Weighted clusters for the spin-1/2 Heisenberg model in a field on a six-coordinated trigonal net, J = (0.4, 1), h = 1.2

Spins 1/2 sit on an infinite six-coordinated trigonal net. Its 3D cell has three sites (A1 to A3), and A1(1,0,0) is A1 shifted by (1,0,0) cells. Each cell's nine bonds form two symmetry classes:
class 1, J₁ = 0.4: A1–A1(1,0,0), A2–A2(0,0,1), A3–A3(0,1,0) (making chains)
class 2, J₂ = 1: A1–A2, A1–A2(−1,0,1), A1–A3, A1–A3(−1,1,0), A2–A3, A2–A3(0,1,−1) (making sheets)
H = Σ J Sᵢ·Sⱼ − h Σ Sᶻᵢ counts each bond once, with h = 1.2 and ħ = 1. Bound the ground-state energy per site, e.

Bounds are rounded outwards (lower ones down, upper ones up). Unless stated otherwise, gaps and percentages come from the printed numbers.

Let c₁, c₂ be the means of ⟨S·S⟩ over each class and m that of ⟨Sᶻ⟩ over the sites. Then e = 0.4 c₁ + 2c₂ − 1.2 m. Let each bond take the field 0.25 |J| from each end. One bond splits by its total Sᶻ, with levels −0.3, 0.1, 0, 0.2 in class 1; −0.75, 0.25, 0, 0.5 in class 2. Term by term, e ≥ −0.3 − 2 × 0.75 = −1.8000.

Any state bounds e from above. These repeat a unit along the given cell vectors, perhaps with commuting or disjoint gates on top, so that interval arithmetic can evaluate them on the infinite lattice.
optimized unit | repeated by | e ≤
six unentangled spins | (1,−1,0) (0,1,1) (0,1,−1) | −0.4447
six spins with 18 commuting gates exp(−iθSᶻSᶻ), one a bond, in local axes | (1,−1,0) (0,1,1) (0,1,−1) | −0.5452
one 12-site cluster | (1,1,−1) (1,−1,1) (1,−1,−1) | −0.5227
one 12-site cluster joined by four 3-site gates | (1,0,1) (1,0,−1) (0,2,0) | −0.5565

For Anderson's cluster bound, spread one cell's total couplings, 1.2 for c₁, 6 for c₂ and −3.6 for m, over the matching terms in a cluster, to make an operator W. Averaged over its symmetry copies, ⟨W⟩ = 3e in the ground state, so e ≥ λ/3 for its lowest eigenvalue λ. The weights can be tuned, and other terms added with weights that cancel over equivalent places, since neither changes that average. These are six of 50 clusters tried with tuned weights, each the best trade-off of bound and simplicity in its size range, except II, picked as a weaker contrast:
I, A1 with five of its six neighbours: A1, A1(−1,0,0), A2, A3, A2(−1,0,1), A3(−1,1,0)
II, a class-2 triangle with three of its twelve neighbours: A1, A2, A3, A1(1,0,0), A2(0,0,1), A3(0,1,0)
III, A1 with its six neighbours: A1, A1(1,0,0), A1(−1,0,0), A2, A3, A2(−1,0,1), A3(−1,1,0)
IV, A1 with its six neighbours and two further sites: A1, A1(−1,0,0), A2, A3, A1(1,0,0), A2(−1,0,1), A3(−1,1,0), A2(−1,0,0), A3(−1,0,0)
V, a class-2 triangle with nine of its twelve neighbours: A1, A2, A3, A1(1,0,0), A2(0,0,1), A3(0,1,0), A1(1,−1,0), A1(1,0,−1), A2(0,−1,1), A3(0,1,−1), A2(0,0,−1), A3(0,−1,0)
VI, a class-2 triangle with eleven of its twelve neighbours: A1, A2, A3, A1(1,0,0), A2(0,0,1), A3(0,1,0), A1(1,−1,0), A1(1,0,−1), A2(0,−1,1), A3(0,1,−1), A2(−1,0,1), A3(−1,1,0), A2(0,0,−1), A3(0,−1,0)

The table has certified lower bounds on e, with the number of free weights in brackets. The gap is from a row's best bound to the best trial state's energy, relative to that energy's magnitude, 0.5565.
cluster | sites | bonds by class | equal weights | tuned weights | added pair terms | added three-site terms | gap | seconds
I | 6 | 1+6 | −0.8413 | −0.6944 (6) | −0.6936 (12) | −0.6925 (22) | 24% | 0.4
II | 6 | 3+6 | −0.7334 | none free | none free | none free | 32% | 0.2
III | 7 | 2+6 | −0.8474 | −0.6682 (3) | −0.6678 (5) | −0.6662 (6) | 20% | 0.8
IV | 9 | 4+9 | −0.7729 | −0.6638 (12) | −0.6569 (34) | −0.6452 (105) | 16% | 4
V | 12 | 5+12 | −0.8026 | −0.6482 (14) | −0.6430 (56) | not run | 16% | 11
VI | 14 | 5+15 | −0.7795 | −0.6437 (17) | −0.6390 (85) | not run | 15% | 68
On VI, tuned weights close 61% of the gap from −0.7795 and added pair terms 2.1%.

Number the sites of V from 1 to 12. Each row's terms share its weight evenly.
for | terms | equal weight | mean in a ground state of that W | tuned weight
c₁ | 1–4 | 0.24 | −0.236 | 0.025
c₁ | 2–5, 3–6 | 0.48 | −0.224 | 0.633
c₁ | 2–11, 3–12 | 0.48 | −0.245 | 0.542
c₂ | 1–2, 1–3 | 1 | −0.282 | 1.774
c₂ | 2–3 | 0.5 | 0.036 | 1.245
c₂ | 2–8, 3–7 | 1 | −0.428 | 1.121
c₂ | 2–10, 3–9 | 1 | −0.428 | 1.121
c₂ | 4–5, 4–6 | 1 | −0.469 | 0.114
c₂ | 5–6 | 0.5 | 0.230 | 0.067
c₂ | 7–9, 8–10 | 1 | 0.250 | 0.558
m | 1 | −0.3 | 0.423 | −0.313
m | 2, 3 | −0.6 | −0.268 | −2.184
m | 4 | −0.3 | −0.246 | −0.056
m | 5, 6 | −0.6 | 0.367 | −0.297
m | 7, 8 | −0.6 | 0.413 | −0.267
m | 9, 10 | −0.6 | 0.413 | −0.268
m | 11, 12 | −0.6 | 0.485 | −0.215
Equal weights let c₂ be −0.469 on 4–5 but 0.250 on the equivalent 7–9. Tuning gives these two terms the weights 0.057 and 0.28, and both means become −0.197 in a mixture of the tuned W's lowest states. For total Sᶻ = −2, −1, 0, 1, 2, W's lowest levels are −1.8377, −1.9018, −1.9448, −1.9428, −1.9444, and no other sector goes below the least of them. With these rounded weights, interval Cholesky factorization proves W ≥ −1.9449, so e ≥ −0.6483. The table's −0.6482 comes from a separate certificate, with the weights tuned to seven decimals.

That optimum still tells apart operators that the lattice makes equivalent. Added terms equalize the sets (a), (b) and (c) in turn, each the best of up to four tried, using eight of the 42 further free weights.
set | added terms | mean just before its turn | weight
(a) | SˣSˣ + SʸSʸ on 1–11, 1–12 | 0.099 | 0.028
(a) | SˣSˣ + SʸSʸ on 2–12, 3–11 | 0.041 | −0.071
(a) | SˣSˣ + SʸSʸ on 5–8, 6–7 | 0.064 | 0.021
(a) | SˣSˣ + SʸSʸ on 5–10, 6–9 | 0.064 | 0.022
(b) | Sᶻ₄Sᶻ₇, Sᶻ₄Sᶻ₈ | 0.006 | 0.049
(b) | Sᶻ₅Sᶻ₉, Sᶻ₆Sᶻ₁₀ | −0.021 | −0.049
(c) | SˣSˣ + SʸSʸ on 1–5, 1–6 | 0.052 | 0.046
(c) | SˣSˣ + SʸSʸ on 2–4, 3–4 | 0.042 | −0.227
(c) | SˣSˣ + SʸSʸ on 2–6, 3–5 | 0.073 | 0.08
(c) | SˣSˣ + SʸSʸ on 7–12, 8–11 | 0.065 | 0.047
(c) | SˣSˣ + SʸSʸ on 9–12, 10–11 | 0.072 | 0.054
The 17 earlier weights are now 0, 0.646, 0.554, 1.747, 1.266, 1.134, 1.135, 0.105, 0.077, 0.536, −0.295, −2.211, −0.057, −0.297, −0.267, −0.253, −0.22. With this rounding, W ≥ −1.9402, so e ≥ −0.6468, a gain of 0.0015. With unrounded weights, the three steps bring 26%, 12% and 62% of the gain. The table's −0.6430 comes from a separate certificate, with all 56 free weights tuned to seven decimals.

The best lower bound is the table's entry for VI with added pair terms, whose certificate isn't printed. So −0.6390 ≤ e ≤ −0.5565, which is 0.1118 to 0.1943 below the unentangled state's −0.4447. Diagonalizing 15 sites with periods (1,0,1) (1,−1,−1) (0,2,−1) gives an uncertified −0.5631.
uncertified mean | optimum of cluster VI | best trial state | difference × coefficient in e
c₁ | −0.2266 | −0.1097 | 0.0468
c₂ | −0.1951 | −0.1695 | 0.0512
m | 0.1318 | 0.1448 | −0.0156
The last column adds up to 0.0824, which differs from cluster VI's gap of 0.0825 owing to rounding.

Retuning cluster V, without added terms, at other values of h gives these bounds, beside its uncertified means:
h | e ≥ | c₁ | c₂ | m
0.45 | −0.5680 | −0.28 | −0.21 | 0.06
0.7 | −0.5882 | −0.27 | −0.21 | 0.10
0.95 | −0.6154 | −0.24 | −0.20 | 0.12
1.45 | −0.6858 | −0.19 | −0.19 | 0.16
1.7 | −0.7288 | −0.17 | −0.18 | 0.18
2.2 | −0.8262 | −0.13 | −0.16 | 0.21
Used as a trial state at another h, the original ground state has energy e + (−m)(h − 1.2), which can't be below that row's bound. Since e ≤ −0.5565, h = 2.2 gives m ≤ (−0.8262 + 0.5565)/(−1) ≤ 0.270 and h = 0.45 gives m ≥ (−0.5680 + 0.5565)/0.75 ≥ −0.016.